Using the spin of an open shell in a 2-RDM bound: 6 electrons in 6 orbitals of the triplet NC1[C]C1

The triplet C₃H₅N (SMILES NC1[C]C1, with its heavy atoms numbered from the left). Bond lengths in Å: C3–C4 1.44; C4–H9 1.09. We keep 6 electrons in 6 localized ROHF/cc-pVDZ orbitals of the triplet, and freeze the other 24. Filled in the mean field: 1 = σ(C3–C4), 2 = σ(C4–H9). Half filled: 3 = sp(C3), 4 = p(C3). Empty: 5 = σ*(C4–H9), 6 = σ*(C3–C4).

H = Σ h_pq E_pq + ½ Σ (pq|rs)(E_pq E_rs − δ_qr E_ps), where E_pq = a_p†a_q + b_p†b_q, and a and b annihilate up and down electrons. Our bounds are for this finite model, defined by these rounded integrals, with h_pq = h_qp, (pq|rs) = (qp|rs) = (rs|pq) and all others zero. Repulsion integrals under 15 were replaced by their mean field. All energies are in millihartree.
h11 = −3018, h22 = −2678, h33 = −2209, h44 = −2220, h55 = −1792, h66 = −2086, h12 = −98, h13 = 43, h14 = −35, h15 = −41, h16 = −12, h23 = −2, h24 = −55, h25 = −245, h26 = 98, h35 = −1, h36 = −115, h45 = −19, h46 = 1, h56 = 40
(11|11) = 676, (11|22) = 394, (11|33) = 430, (11|44) = 463, (11|55) = 401, (11|66) = 614, (22|22) = 689, (22|33) = 264, (22|44) = 273, (22|55) = 632, (22|66) = 407, (33|33) = 521, (33|44) = 462, (33|55) = 266, (33|66) = 444, (44|44) = 528, (44|55) = 274, (44|66) = 468, (55|55) = 633, (55|66) = 417, (66|66) = 619
(12|12) = 17, (13|13) = 40, (14|14) = 41, (15|15) = 15, (16|16) = 133, (25|25) = 150, (26|26) = 20, (34|34) = 44, (36|36) = 41, (46|46) = 25, (56|56) = 22
(11|13) = −24, (11|16) = 25, (11|24) = 24, (11|25) = 88, (11|26) = −31, (11|36) = 45, (22|12) = 15, (22|13) = −48, (22|14) = 19, (22|15) = 21, (22|16) = −83, (22|24) = −51, (22|36) = 48, (22|45) = 32, (33|13) = 47, (33|16) = 71, (33|24) = 24, (33|25) = 37, (33|26) = −17, (33|36) = −32, (33|45) = −32, (44|13) = 31, (44|16) = 95, (44|24) = 33, (44|25) = 31, (44|26) = −20, (44|36) = −20, (44|45) = −36, (55|13) = −49, (55|15) = 15, (55|16) = −87, (55|24) = −44, (55|36) = 48, (55|45) = 32, (66|13) = −26, (66|16) = 19, (66|24) = 19, (66|25) = 97, (66|26) = −23, (66|36) = 23, (66|45) = −18
(13|16) = 46, (13|25) = −20, (14|34) = 26, (14|46) = 27, (15|56) = −16, (16|24) = 17, (16|25) = −36, (16|36) = −30, (16|45) = −17, (24|25) = 15, (25|36) = 17, (25|45) = −20, (26|56) = 17

How cheaply can we narrow the window on the energy E of the lowest triplet, and how much comes from its spin alone? The variational 2-RDM (two-electron reduced density matrix) lower bound, or bootstrap, is a semidefinite program. Its unknowns are the one- and two-body moments (expectation values), and it minimizes ⟨H⟩ under conditions that the true state meets. The moments that it finds, the minimizer, need not be those of any state. They can be taken real, and averaged over spin rotations. For an open shell, averaging over rotations makes the program smaller but the bound weaker. We start with the sum rules ⟨N⟩ = 6, ⟨E_pq N⟩ = 6⟨E_pq⟩ and ⟨S²⟩ = 2, and with ⟨O†O⟩ ≥ 0 for every O that removes two electrons (the P condition), adds two (Q) or moves one (G). Our plan from the start is to take the state with Sz = S in place of the average over rotations. In the first step we compare that with some cheap conditions, and then we set a target for the gap. At each later step we try further conditions, going on to larger ones, up to a limit, if none gains much. We shortlist them by their results, and from that list keep the cheapest that meets the target, or else the cheapest that gains at least nine tenths as much as the best.

For orbital 1, say, α1 = a1†a1, β1 = b1†b1, α1′ = 1 − α1, n1 = E11, m1 = 2 − n1, q1 = n1 − 1, S1 is its spin, and s1 projects on single occupation. A configuration lists the number of electrons in each orbital. The upper bound comes from a trial state, here the lowest triplet eigenvector, at −9747.233. Its main configurations, with their weights rounded down, are 221100 98.1%, 201120 0.69%, 021102 0.49%, 121101 0.19%, 022101 0.12%, 111111 0.08%. Numbers are computed in floating point unless they are called proved. Proved bounds are rounded outwards. Unproved energies and gains can be off by 1 in their last digit, as we round them so that they add up. Working uses the printed numbers, an expectation value given without working uses the unrounded moments, and a 0 may be a small number rounded.

Step 1. P, Q and G give −9752.940, which leaves a gap of 5.707. We show a few of the moments, rounded, in units of 10⁻⁴. We mostly pick ones that differ a lot from the trial state's, or that a test below depends on.
moment | meaning | trial state | minimizer
m1m2 | holes in σ(C3–C4) times holes in σ(C4–H9) | 16 | 124
m1n5 | holes in σ(C3–C4) times electrons in σ*(C4–H9) | 17 | 127
n5n6 | electrons in σ*(C4–H9) times electrons in σ*(C3–C4) | 14 | 120
S2·S3 | spin correlation of σ(C4–H9) and sp(C3) | 1 | 39
S3·S5 | spin correlation of sp(C3) and σ*(C4–H9) | 1 | 34
E61 | an electron from σ(C3–C4) to σ*(C3–C4) | 3 | −1
E61² | a pair from σ(C3–C4) to σ*(C3–C4) | −1405 | −1517
Against the trial state, the minimizer changes the terms of H that move no electrons by +7.32. Among the others, it saves most on moving an electron from σ(C3–C4) to σ*(C3–C4) (−2.80), then a pair from σ(C3–C4) to σ*(C3–C4) (−1.49), then two electrons from σ(C3–C4) to sp(C3) and σ*(C3–C4) (−1.10).

In this step we search separately for inequalities that involve the total spin, and reserve up to two numbered tests for them, even if other kinds of test promise more. To find the other numbered tests, we scan thousands of simple inequalities at the minimizer, and pick a few that it breaks, favouring short ones with a large estimated gain.

(1) While sp(C3) holds one electron, the other orbitals have spin ½ or 3/2, to make 1 in all. Then S3·S = ½(S² + S3² − (S − S3)²) is 1 or −½. So S3·S ≤ s3.
⟨S3·S⟩ = ⟨¾ s3 + S1·S3 + S2·S3 + S3·S4 + S3·S5 + S3·S6⟩ = ¾(9947) + 17 + 39 + 2484 + 34 + 13 ≈ 10047
⟨s3 − S3·S⟩ = 9947 − 10047 = −100, which is impossible. The trial state gives 0.3.

(2) Let T = S3 + S6, the spin of sp(C3) and σ*(C3–C4), and R = S − T. They must couple to spin 1, so T·S = ½(S² + T² − R²) is 0 if T² = 0, and otherwise has these ranges: T² = ¾, −½ to 1; T² = 2, −1 to 2. So 2 + 4 T² − 5 T·S ≥ 0.
⟨T²⟩ = ⟨¾ s3 + ¾ s6 + 2 S3·S6⟩ = ¾(9947) + ¾(13) + 2(13) = 7496
⟨T·R⟩ = ⟨S1·S3 + S2·S3 + S3·S4 + S3·S5 + S1·S6 + S2·S6 + S4·S6 + S5·S6⟩ = 17 + 39 + 2484 + 34 + (−6) + 2 + (−15) + (−1) = 2554
With T·S = T² + T·R, ⟨2 + 4 T² − 5 T·S⟩ = ⟨2 − T² − 5 T·R⟩ = 20000 − 7496 − 5(2554) = −266, which is impossible. The trial state gives 70. Mixing in 266/336 ≈ 79% of the trial state would repair it, so alone it can close at most that much of the gap.

(3) An odd number of electrons in sp(C3) leaves a net spin. With Y = q3 and T = 2 S2 − S3 + 2 S5, Y + 2Tz is odd, so its square is at least 1, and averaging over rotations gives 3Y² + 4T² ≥ 3.
⟨Y²⟩ = ⟨1 − s3⟩ = 10000 − 9947 = 53
⟨T²⟩ = ⟨3 s2 + ¾ s3 + 3 s5 − 4 S2·S3 + 8 S2·S5 − 4 S3·S5⟩ = 3(14) + ¾(9947) + 3(13) − 4(39) + 8(−8) − 4(34) ≈ 7185
⟨3Y² + 4T² − 3⟩ = 3(53) + 4(7185) − 30000 = −1101, which is impossible. The trial state gives 89.

Erdahl's T1 condition is ⟨O†O + OO†⟩ ≥ 0 for any sum O of products of three annihilators. The three-body terms cancel. T2 is like T1, but for products of a creator followed by two annihilators. T2′ extends T2 by letting each of its two squares add its own single annihilators, on any of the same orbitals, to O. Braces limit O to some orbitals. Three sets in braces give the orbitals for each of O's three factors. We can ask that a few orbitals have a positive reduced density matrix, with only the electron numbers and spins that the other orbitals can complete. Its higher moments are new unknowns, shared with any other condition on those orbitals.
A condition's cost is its number of Lagrange multipliers: one for an equation or inequality, and r(r + 1)/2 for each spin block with r rows, which makes 2034 for P, Q and G. Its least eigenvalue is that of its matrix at the current minimizer, in the moments' units, with a row for each distinct product of operators. Its gain is the rise in the bound when we add it and solve again. A density matrix has a row for each allowed state. Higher moments are chosen to make the least eigenvalue as large as possible, even where kept conditions share them.
Instead of averaging over rotations, we can take the member |ψ⟩ of the multiplet with Sz = S. Its up and down moments are then separate unknowns, the sum rules say that N↑ − 4, N↓ − 2 and S₊ = Σ a_p†b_p annihilate it, and each block has one change in Sz instead of one spin.
To search for good orbitals for a type of condition, we estimate the gains of many choices, solve with up to three of the most promising, and list the best. Other candidates may just take the orbitals of a numbered test. In all we solve with 16 conditions, and list 9.
condition | cost | least eigenvalue | gain
(2) alone | 1 | – | 0.155
(1) alone | 1 | – | 0.359
(2) for every choice of orbitals | 15 | – | 0.278
density matrix of {2,3,5} | 103 | −4.9 | 0.232
T2′ on {1,4,6} | 606 | −64 | 1.745
density matrix of {1,2,4,6} | 813 | −1.5 | 2.731
T1 on {1,2,3,4,6} | 875 | −50 | 2.373
T2 on {1,3,5,6}†{1,4}{4,5,6} | 1200 | −74 | 2.092
P, Q and G for Sz = S | 5772 | – | 4.664
Taking Sz = S gains most in this table, but we put a low cap on the others' cost. Adding all of T1 instead would gain 4.560 at a cost of 2695. As planned, we take Sz = S from now on, and the gap falls to 1.043. We set a target of 0.2.

Step 2.
moment | meaning | trial state | minimizer
m1m2 | holes in σ(C3–C4) times holes in σ(C4–H9) | 16 | 80
m1n5 | holes in σ(C3–C4) times electrons in σ*(C4–H9) | 17 | 78
α4 − β4 | spin density of p(C3) | 9966 | 9960
α5 − β5 | spin density of σ*(C4–H9) | 4 | 8
E62² | a pair from σ(C4–H9) to σ*(C3–C4) | −143 | −383

The negative eigenvalues of the whole T1 matrix, over spin orbitals, add up to −262 in those units, with most weight on products of the orbitals 256 (10%), 125 (8%), 156 (7%) and 126 (7%). Those of T2 add up to −1258, led by 1†25 (4%), 6†25 (4%), 5†25 (3%) and 2†25 (3%).

(4) This tests the amplitude for moving a pair from σ(C3–C4) to σ(C4–H9) with the T2 operators u = b1†b2a5, v = b6†b2a5 and w = a2†a1a5, writing (u,v) for ⟨u†v + vu†⟩.
(u,u) = ⟨β1′β2α5 + β1β2′α5′⟩ = ⟨β2′ − β1′β2′ + β1′α5 − β2′α5⟩ = 92 − 29 + 23 − 85 = 1
(v,v) = ⟨β2α5β6′ + β2′α5′β6⟩ = ⟨α5 − β2′α5 + β2′β6 − α5β6⟩ = 91 − 85 + 17 − 13 = 10
(w,w) = ⟨α1α2′α5 + α1′α2α5′⟩ = ⟨α1′ − α1′α2′ − α1′α5 + α2′α5⟩ = 77 − 13 − 17 + 83 = 130
(u,v) = ⟨b6†b1β2′ − b6†b1α5⟩ = −3 − 2 = −5
(u,w) = ⟨a2†b2†b1a1⟩ = 27
(v,w) = ⟨a1†b6†b2a2⟩ = 4
For O = 5u + 2v − w, (O,O) = 25(1) + 4(10) + 130 + 20(−5) − 10(27) − 4(4) = −191, which is impossible. The trial state gives 305.

Spin-resolved P, Q and G count only the part of O|ψ⟩ whose spin equals its Sz = M ≥ 0. With O′ = [S₊, O] and O″ = [S₊, O′], its squared norm is ⟨O†O⟩ − ⟨O′†O′⟩/(2M + 2) + ⟨O″†O″⟩/(2(2M + 2)(2M + 3)).
We solve with 13 conditions, and list 9.
condition | cost | least eigenvalue | gain
(4) with any coefficients | 6 | −6.4 | 0.009
T1 on {2,5,6} | 92 | −5.8 | 0.129
density matrix of {1,2,5} | 205 | – | 0.276
density matrices of {1,2,5}, {1,4,6}, {2,4,5} and {2,5,6} | 820 | – | 0.537
spin-resolved Q | 906 | −0.89 | 0.016
spin-resolved P | 906 | −1.3 | 0.013
T2 on {2,4,5} | 1422 | −6.4 | 0.092
T2 on {1,3,6}†{2,4,5}{2,4,5} | 1422 | −12 | 0.286
spin-resolved G | 3960 | −7.1 | 0.108
We keep the density matrices of {1,2,5}, {1,4,6}, {2,4,5} and {2,5,6}, and the gap falls to 0.506.

Step 3.
moment | meaning | trial state | minimizer
m1m2 | holes in σ(C3–C4) times holes in σ(C4–H9) | 16 | 42
m2n6 | holes in σ(C4–H9) times electrons in σ*(C3–C4) | 17 | 42
α2 − β2 | spin density of σ(C4–H9) | 5 | 8
α3 − β3 | spin density of sp(C3) | 9974 | 9970
E61E54 | electrons from σ(C3–C4) to σ*(C3–C4) and from p(C3) to σ*(C4–H9) | 183 | 222

The negative eigenvalues of T1 add up to −109, led by 256 (10%), 125 (8%), 126 (7%) and 156 (6%). Those of T2 add up to −475, led by 5†25 (3%), 1†25 (3%), 6†16 (3%) and 6†25 (3%).

We solve with 17 conditions, and list 12.
condition | cost | least eigenvalue | gain
density matrix of {1,3,6} | 205 | – | 0.007
T2 on {1,6}†{4}{2,4,5} | 230 | −1.6 | 0.012
density matrices of all pairs | 390 | – | 0.000
T1 on {1,2,3,6} | 620 | −2.4 | 0.041
density matrices of {1,2,3}, {1,2,4}, {1,3,4} and {1,3,6} | 820 | – | 0.028
spin-resolved Q | 906 | −0.40 | 0.007
spin-resolved P | 906 | −0.51 | 0.003
T2 on {1,3,6}†{2,4,5}{2,4,5} | 1422 | −3.5 | 0.051
T2 on {1,3,6} | 1422 | −0.16 | 0.001
T1 on {1,2,4,5,6} | 2660 | −4.4 | 0.185
T2′ on {1,2,4,5}†{2,4,5}{2,4,5} | 3348 | −0.76 | 0.005
spin-resolved G | 3960 | −4.2 | 0.042
We keep T1 on {1,2,4,5,6}, and the gap falls to 0.321.

Step 4.
moment | meaning | trial state | minimizer
m1m2 | holes in σ(C3–C4) times holes in σ(C4–H9) | 16 | 35
m1n5 | holes in σ(C3–C4) times electrons in σ*(C4–H9) | 17 | 35
α3 − β3 | spin density of sp(C3) | 9974 | 9971
α5 − β5 | spin density of σ*(C4–H9) | 4 | 7
E52E63 | electrons from σ(C4–H9) to σ*(C4–H9) and from sp(C3) to σ*(C3–C4) | −175 | −205
Against the trial state, the minimizer changes the terms of H that move no electrons by +0.73. Among the others, it saves most on moving two electrons from σ(C4–H9) and sp(C3) to σ*(C4–H9) and σ*(C3–C4) (−0.10), then two electrons from σ(C3–C4) and σ(C4–H9) to σ*(C4–H9) and σ*(C3–C4) (−0.09), then two electrons from σ(C3–C4) to sp(C3) and σ*(C3–C4) (−0.07).

The negative eigenvalues of T1 add up to −56, led by 126 (8%), 156 (8%), 256 (6%) and 136 (6%). Those of T2 add up to −261, led by 6†16 (3%), 5†25 (3%), 2†25 (2%) and 5†16 (2%).

We solve with 16 conditions, and list 11.
condition | cost | least eigenvalue | gain
density matrix of {1,3,4} | 205 | – | 0.011
density matrices of all pairs | 390 | – | 0.000
spin-resolved Q | 906 | −0.41 | 0.003
spin-resolved P | 906 | −0.28 | 0.001
T2 on {1,3,6}†{2,4,5}{2,4,5} | 1422 | −1.3 | 0.015
T2 on {1,3,6} | 1422 | −0.48 | 0.004
T2′ on {1,3,6} | 1896 | −0.51 | 0.005
T2 on {1,2,3,4,6}†{1,6}{1,3,6} | 3320 | −0.81 | 0.011
spin-resolved G | 3960 | −4.3 | 0.020
T2 on {1,2,3,4,5,6}†{1,3,6}{1,3,6} | 5598 | −3.0 | 0.038
all of T1 | 8610 | −4.5 | 0.233
The last addition has raised the gain of T2 on {1,3,6} from 0.001 to 0.004. We keep all of T1, and the gap falls to 0.088.

That meets the target. All three spin-resolved conditions, in place of our additions, would leave 0.922. Leaving out each addition in turn would lose 0.000, 0.000 and 0.233. So T1 on {1,2,4,5,6}, the costliest that the target can spare, could now be dropped, which would save 2660 and leave a gap of 0.088. For comparison, P, Q and G for Sz = S would leave 0.005 with all of T2′ at a cost of 109632.

For the conditions that we kept, the Lagrange multipliers write H as a constant plus terms with nonnegative expectation values (a sum-of-squares certificate, too long to print). Rounding them and the trial state, checking in exact arithmetic and rounding the result outwards proves −9747.321 ≤ E ≤ −9747.232.
Evaluating the certificate in the trial state shows where the remaining gap is, rounded so as to add up: 0.001 in P, 0.003 in Q, 0.057 in G, 0.002 in the density matrices of {1,2,5}, {1,4,6}, {2,4,5} and {2,5,6} and 0.025 in all of T1. The other condition has under 0.001.